Temple's bound for Li₃H₃¹¹⁺ as a piece of the body-centred cubic lattice

Nuclei 1–6, of charges 3, 1, 3, 1, 3, 1, are fixed at (0,2,1), (1,1,0), (2,0,1), (2,2,1), (2,2,3) and (3,3,2), in units of 1.2/√3. An electron in ℝ³, at distances r₁, …, r₆ from them, has H = −½Δ − 3/r₁ − 1/r₂ − 3/r₃ − 1/r₄ − 3/r₅ − 1/r₆ in atomic units. We enclose its ground energy E from a trial function's mean ⟨H⟩ and variance σ².

Bounds are rounded outwards (lower ones down, upper ones up), and gaps come from the printed numbers. Each basis's ⟨H⟩ and Eckart's numerator are rounded up, and ρ and Eckart's denominator down.

The point group Cs makes the sites within {1,3} equivalent. The distances, which the sums use unrounded, are
site | to 1 | to 2 | to 3 | to 4 | to 5 | to 6 | others' charge/distance, summed | ⟨H⟩ in its 1s orbital
1 | 0 | 1.2 | 1.96 | 1.39 | 1.96 | 2.30 | 5.05 | −9.55
2 | 1.2 | 0 | 1.2 | 1.2 | 2.30 | 2.4 | 7.56 | −6.84
4 | 1.39 | 1.2 | 1.39 | 0 | 1.39 | 1.2 | 8.16 | −7.36
5 | 1.96 | 2.30 | 1.96 | 1.39 | 0 | 1.2 | 5.05 | −9.55
6 | 2.30 | 2.4 | 2.30 | 1.2 | 1.2 | 0 | 6.36 | −6.10

The ground state has no node, so the group leaves it unchanged, and all trial functions below are invariant too. If ρ is at most the next level of that symmetry, then ⟨(H−E)(H−ρ)⟩ ≥ 0, so E ≥ ⟨H⟩ − σ²/(ρ − ⟨H⟩) once ⟨H⟩ < ρ. Birman–Schwinger with N Sturmian shells on each of the 6 sites and a bounded tail certifies these floors under the first three such levels:
N | lowest | second | third | time
2 | −18.1 | −18.1 | −11.3 | 20 ms
4 | −11.9 | −11.8 | −8.39 | 30 ms
6 | −10.5 | −10.2 | −7.79 | 90 ms
8 | −10.3 | −9.81 | −7.59 | 0.4 s
10 | −10.14 | −9.682 | −7.517 | 2.4 s
So take ρ = −9.69.

Now give each site Gaussians with exponents 0.15×2.5ʲ, j = 0–31 for s, 1–10 for p, 1–6 for d and 2–4 for f, and keep their combinations of that symmetry; the interval integrals take 11 s. Temple uses the Ritz vector, and Lehmann's bound is Temple's maximized over the basis, which grows in j or in angular momentum, whichever gives the smaller σ². The split is the percentage of σ² within 0.05 of a site, from 0.05 to 0.5, and beyond 0.5 (uncertified).
basis | size | ⟨H⟩ | σ² ≤ | split | Temple | Lehmann | its gap/(−E)
s, j≤3 | 20 | −9.478 | 13.6 | 37/51/12 | none | none | –
sp, j≤3 | 53 | −9.666 | 11.8 | 40/52/8 | none | none | –
sp, j≤6 | 101 | −10.02 | 11.9 | 88/12/<1 | −46.1 | −38.9 | 288%
sp, j≤10 | 165 | −10.03 | 2.54 | 97/1/2 | −17.6 | −16.5 | 64%
sp, j≤15 | 190 | −10.038 | 0.319 | 82/3/15 | −10.96 | −10.92 | 8.8%
sp, j≤20 | 215 | −10.038 | 0.0837 | 32/11/57 | −10.28 | −10.26 | 2.2%
spd, j≤20 | 317 | −10.0437 | 0.0284 | 93/2/5 | −10.124 | −10.122 | 0.78%
spd, j≤25 | 342 | −10.0437 | 0.00458 | 59/11/30 | −10.057 | −10.056 | 0.12%
spd, j≤31 | 372 | −10.04370 | 0.00210 | 11/23/66 | −10.0497 | −10.0486 | 0.049%
spdf, j≤31 | 441 | −10.04376 | 0.000553 | 34/19/47 | −10.0454 | −10.0451 | 0.013%
In the last row Temple's bound is 0.000553/0.354 ≈ 0.0016 under ⟨H⟩, and beats the Sturmian floor −10.14.

Raising the top exponent from 1431 to 139698 divides σ² by 8.0 and lifts Temple's bound by 6.6, while the unrounded ⟨H⟩ moves by 7×10⁻⁵. A missing cusp costs variance in proportion to (charge × ψ)² at the site. The best ψ has |ψ| = 1.5 at {1,3}, |ψ| = 0.25 at {2}, |ψ| = 0.32 at {4}, |ψ| = 1.3 at {5} and |ψ| = 0.086 at {6}, which, counting every site, predicts shares of 72%, <1%, <1%, 27% and <1%; within 0.05 of the sites, the row sp, j≤10 has 72%, <1%, <1%, 27% and <1%.

Leaving out some of the 441 functions moves the two unrounded bounds as follows:
left out | ⟨H⟩ rises by | Lehmann falls by
j>10 | 6.6×10⁻⁵ | 6.1
exponents up to 0.375 | 8.5×10⁻⁶ | 0.00030
p | 0.0090 | 0.43
d | 0.0032 | 0.088
f | 5.9×10⁻⁵ | 0.0035
those on {1,3} | 0.24 | 1.4
those on {2} | 0.0015 | 0.11
those on {4} | 0.0026 | 0.22
those on {5} | 0.068 | 0.076
those on {6} | 0.00023 | 0.016

The second level's floor from N = 6, −10.2, is under E itself and can't serve as ρ. With ρ = −9.81 from N = 8, Temple's last gap would be 0.0024 in place of 0.0016. Lehmann's method with two levels under ρ = −7.52 gives E ≥ −10.0440. Its floor for the second level of this symmetry, with the second Ritz value, puts that level in [−9.54337, −9.54309], which is [0.50039, 0.50091] above E. By Eckart's inequality, at most (⟨H⟩ − E)/(ρ − E) ≤ 0.00024/0.354 ≤ 0.00068 of the last Ritz vector's squared norm lies outside the true state. Altogether −10.044 ≤ E ≤ −10.04376.